The best shape of cluster for the t–Jz model on the square lattice at n = 2/3

Spin-½ electrons move on an infinite two-dimensional lattice, and the operators c are projected so that no site is doubly occupied. The bond vectors, in the lattice basis, are (1,0), (0,1). Each site has four bonds.

  H = Σ_bonds [−t T_ij + Jz(Sᶻ_i Sᶻ_j − (1/4) n_i n_j)],

with T_ij = Σ_σ (c†_iσ c_jσ + h.c.), n_i = n_i↑ + n_i↓ and S_i the spin at i. Here t = 1 and Jz = 1. There are n = 2/3 electrons per site, with any magnetization, and e is the ground-state energy per site.

Which of these clusters of five sites gives the highest lower bound on e? Sites are named by position, so 10 is the site at (1,0).
  (a) 00 01 02 10 12
  (b) 01 02 10 11 21
  (c) 01 10 11 12 21
  (d) 00 01 02 10 11

Bounds are rounded outwards (lower ones down, upper ones up). Gaps come from the printed numbers.

Averaging a ground state over the lattice's symmetries keeps its energy and gives equivalent terms equal means. So if a cluster operator h has the same total coefficient, for each type of term, as one cell of H − μ Σ n_i, then e − (2/3)μ = ⟨h⟩, which is at least the lowest level λ of h over all sectors of particle number and Sᶻ. Each bound has its own best μ, and a cluster's means refer to a mixture of the lowest states of h with the right density. A cell has two bonds, so with the sites numbered as listed, equal weights are:
cluster | bonds | shape | weight of a bond | of a site
(a) | 12 14 23 35 | path | 1/2 | 1/5
(b) | 12 14 34 45 | tree | 1/2 | 1/5
(c) | 13 23 34 35 | star | 1/2 | 1/5
(d) | 12 14 23 25 45 | 4-ring, one dangling site | 2/5 | 1/5

Upper bounds come from trial states. Uncorrelated sites, filled at random, have energy −2/9. A Fermi sea with one fixed spin direction on each site (a net spin of 0.33 per site) gives e ≤ −0.9547. Separate strips holding 7/8 of the bonds, in matrix-product states of bond dimension 120, give e ≤ −1.0198. A gap is the distance from a lower bound to −1.0198, relative to the energy −2/9 + 1.0198 ≈ 0.7976 gained over the uncorrelated sites.

Each bound is at its best μ. N lists the particle numbers in one optimal mixture, with uncertified probabilities.
cluster | equal weights | optimized weights | gap | N | seconds
(a) | −1.5376 | −1.5192 | 63% | 3 (0.67), 4 (0.33) | 0.2
(b) | −1.4652 | −1.4238 | 51% | 3 (0.67), 4 (0.33) | 0.2
(c) | −1.3059 | −1.2947 | 34% | 2 (0.33), 4 (0.67) | 0.1
(d) | −1.3909 | −1.3492 | 41% | 3 (0.67), 4 (0.33) | 0.2

Cluster (c) is best either way. More bonds do not settle it: (d) has 5, against 4 in (c). Reweighting helps (d) most, by 0.0417.

The weights of (a), at μ = 0.67, round to
  h = −1.31(T_12 + T_23)/2 − 0.69(T_14 + T_35)/2 + 1.02(Sᶻ_1 Sᶻ_2 + Sᶻ_2 Sᶻ_3)/2 + 0.98(Sᶻ_1 Sᶻ_4 + Sᶻ_3 Sᶻ_5)/2 − 0.35(n_1 n_2 + n_2 n_3)/2 − 0.15(n_1 n_4 + n_3 n_5)/2 − 0.34(n_1 + n_3)/2 − 0.26 n_2 − 0.07(n_4 + n_5)/2.
With 0, 1, 2, … electrons the lowest levels are about 0.00, −1.19, −1.75, −1.966, −1.965, −1.67. The proved minimum gives e ≥ −1.9661 + 0.67 × 2/3 ≥ −1.5195. A separate certificate, not shown, has less rounded coefficients, and its own minimum over all particle numbers gives −1.5192.

The weights of (d), at μ = 0.75, round to
  h = −1.02(T_12 + T_25)/2 − 0.7(T_14 + T_45)/2 − 0.28 T_23 + 1.13(Sᶻ_1 Sᶻ_2 + Sᶻ_2 Sᶻ_5)/2 + 0.48(Sᶻ_1 Sᶻ_4 + Sᶻ_4 Sᶻ_5)/2 + 0.39 Sᶻ_2 Sᶻ_3 − 0.24(n_1 n_2 + n_2 n_5)/2 − 0.07(n_1 n_4 + n_4 n_5)/2 − 0.19 n_2 n_3 − 0.48(n_1 + n_5)/2 − 0.16 n_2 + 0.14 n_3 − 0.25 n_4.
The levels are about 0.00, −1.11, −1.80, −1.849, −1.850, −1.75. The proved minimum gives e ≥ −1.8497 + 0.75 × 2/3 = −1.3497. A separate certificate with less rounded coefficients gives −1.3492.

For (c), at μ = 0.46, h is the sum over rows of the coefficient times the average of the operators.
operators | equal share | mean at equal shares (uncertified) | optimized coefficient, rounded
n_i, total −0.46:
  n_1, n_2, n_4, n_5 | 4/5 | 0.68 | −0.1
  n_3 | 1/5 | 0.60 | −0.36
The terms that leave no choice add −2(T_13 + T_23 + T_34 + T_35)/4 + 2(Sᶻ_1 Sᶻ_3 + Sᶻ_2 Sᶻ_3 + Sᶻ_3 Sᶻ_4 + Sᶻ_3 Sᶻ_5)/4 − 0.5(n_1 n_3 + n_2 n_3 + n_3 n_4 + n_3 n_5)/4.
The levels are about 0.00, −1.21, −1.602, −1.599, −1.601, −1.46. The proved minimum gives e ≥ −1.6017 + 0.46 × 2/3 ≥ −1.2951. A separate certificate with less rounded coefficients gives −1.2947. Equal weights let ⟨n_1⟩ exceed ⟨n_3⟩ by 0.08, and the optimum brings both to about 0.67.

The gap 0.2749 of (c) splits among the terms of H by the difference of their uncertified means:
term | coefficient per site | mean in the bound | in the best trial state | part of the gap
T_ij | −2 | 0.5063 | 0.3446 | 0.323
Sᶻ_i Sᶻ_j | 2 | −0.0417 | −0.0613 | −0.039
n_i n_j | −0.5 | 0.3974 | 0.4161 | −0.009

Two shapes can share H, each adding its own λ. Pairing (c) with (a), (b) or (d) gains nothing at this precision.

Result: −1.2947 ≤ e ≤ −1.0198, a gap of 34%. The lower bound comes from the separate certificate for cluster (c). The best mean-field energy found, −0.9547, is too high by 0.0651 to 0.3400.

With Jz tripled, the optimized bounds become (a) −2.2732, (b) −2.1722, (c) −2.1667 and (d) −2.1679, so the lead is unchanged.